Zero-point energy of ¹²¹Sb¹⁶O⁺ from local energies

The ¹Σ⁺ state of ¹²¹Sb¹⁶O⁺, not rotating, is modelled in cm⁻¹ on the whole line by

H = −3.867 d²/dx² + V, V = 60600y² + 1000y³ + 4000y⁴, y = 1 − e⁻ˣ < 1.

Here x = 1.8(r − 1.765) for a bond length r in Å, and the reduced mass 14.126 u gives the kinetic coefficient K = 3.867. V was fitted to B3LYP/def2-TZVPP energies from 1.59 to 2.03 Å (rms error 6 cm⁻¹ about its unrounded minimum) and made to keep a single well outside that range; the rounded numbers define H.

Enclose the lowest eigenvalue E₀, and test the spectroscopic formulas for ¹²¹Sb¹⁶O⁺ against it. All claims are about this model, not about experiment.

Bounds, including any figure marked "at least", are rounded outwards (lower ones down, upper ones up). Slacks and percentages come from the printed numbers.

Expanding, V = 60600(x² − 0.9835x³ + 0.6246x⁴ + …). Perturbation theory then gives levels Y₀₀ + ωₑ(v + ½) − ωₑxₑ(v + ½)², with ωₑ = 2√(3.867·60600) = 968.173951, ωₑxₑ = 3.390385 and Dunham's constant Y₀₀ = 0.087511.

A Morse curve D(y − η)² has levels (2v + 1)√(KD)(1 − η) − K(v + ½)². With D = 60573 and η = −3.7×10⁻⁵, V minus that curve is about −8.292×10⁻⁵ − 4.482y + 27y² + 1000y³ + 4000y⁴, which is at least −0.081 (lowest at y = 0.029). So

E₀ ≥ √(3.867·60573)·1.000037 − 3.867/4 − 0.081 ≥ 482.94.

For A = d/dx + W(y), H = K A†A + U with U = V − KW² + K(1 − y)dW/dy, so E₀ ≥ min U. A linear W repeats the Morse comparison. A term wy² in W would cancel the 1000y³ at w ≈ 1.03, and keeps U bounded below for |w| < √(4000/3.867) = 32.2. Take

W = −0.49176 + 125.21y + 1.03y²,
U ≈ 483.252 − 0.01338y − 29.11y² + 2.575y³ + 3996y⁴.

U has minima 483.199 at y = −0.060 and 483.199 at y = 0.060, so E₀ ≥ 483.19. That removes 65% of the Morse bound's slack. It is still 0.14 under the best upper bound below, 483.3262541. In an uncertified grid solution the discarded K⟨A†A⟩ accounts for 9.9×10⁻⁵ cm⁻¹, and the rest is the mean of U above the bound.

From above, take φ = exp(−124.81x − 125.3e⁻ˣ). Integrating by parts, 250.6⟨yⁿ⁺¹⟩ = (0.98 − n)⟨yⁿ⟩ + n⟨yⁿ⁻¹⟩, so ⟨y⟩ = 0.003911, ⟨y²⟩ = 0.00399011088, ⟨y³⟩ = 1.4969×10⁻⁵ and ⟨y⁴⟩ = 4.76460×10⁻⁵. The kinetic energy is 3.867·124.81/2, and

E₀ ≤ ⟨H⟩ ≈ 241.320135 + 241.800720 + 0.014969 + 0.190584, at most 483.32641.

The local energy Hφ/φ ≈ 483.607 − 9.691y − 112.2y² + 1000y³ + 4000y⁴ has variance σ² = 0.42470. Also V ≥ 60600y² − 2, which puts E₁ above 1441. Temple's inequality, E₀ ≥ ⟨H⟩ − σ²/(E₁ − ⟨H⟩), then lowers ⟨H⟩ by 0.42470/(1441 − 483.32641) ≈ 0.000443, to E₀ ≥ 483.32596.

Now multiply φ by a polynomial F(y). Any positive ψ gives Barta's bound E₀ ≥ min Hψ/ψ, which is the factorization with W = −ψ′/ψ; a linear program chooses F for it. Temple's bound uses the F of lowest energy (Ritz's). Each slack is the distance below 483.3262541, relative to the anharmonic shift |E₀ − ωₑ/2| = 0.761.

degree ≤ | Barta | slack | Temple | slack | Ritz (upper) | time
0 | 478.90 | 582% | 483.32596 | 0.039% | 483.32641 | 200 ms
2 | 483.00 | 43% | 483.32599 | 0.035% | 483.32639 | 400 ms
4 | 483.17 | 21% | 483.3262517 | 0.00032% | 483.3262547 | 500 ms
6 | 483.3212 | 0.66% | 483.3262540 | 1.3×10⁻⁵% | 483.3262541 | 900 ms
8 | 483.32614 | 0.015% | 483.3262540 | 1.3×10⁻⁵% | 483.3262541 | 1.4 s

Barta's certificate for degree ≤ 6 is F = 1 + 0.002034y + 0.0369y² − 0.3094y³ − 1.27y⁴ − 0.866y⁵ + 1.41y⁶. Its local energy dips to 483.32148 at y = −0.122, 483.32121 at y = −0.011 and 483.32121 at y = 0.095, while φ has an rms width of 0.063 in y. Sturm's theorem shows that neither F nor (H − 483.3212)(Fφ)/φ has a root with y ≤ 1.

Barta's bound passes Temple's for φ alone at degree 8. For ¹²¹Sb¹⁶O⁺ the best enclosure is 483.3262540 ≤ E₀ ≤ 483.3262541 cm⁻¹. Hence ωₑ/2 = 484.087 is too high by at least 0.76, ωₑ/2 − ωₑxₑ/4 = 483.2394 is too low by at least 0.086 and ωₑ/2 − ωₑxₑ/4 + Y₀₀ = 483.326890 is too high by at least 0.00063.

Gaps and ratios use the printed bounds unless stated. Intermediate decimals and uncertified values are each rounded from full precision. The final lower bound is the table's at degree 6, and the worked certificates are lower rungs.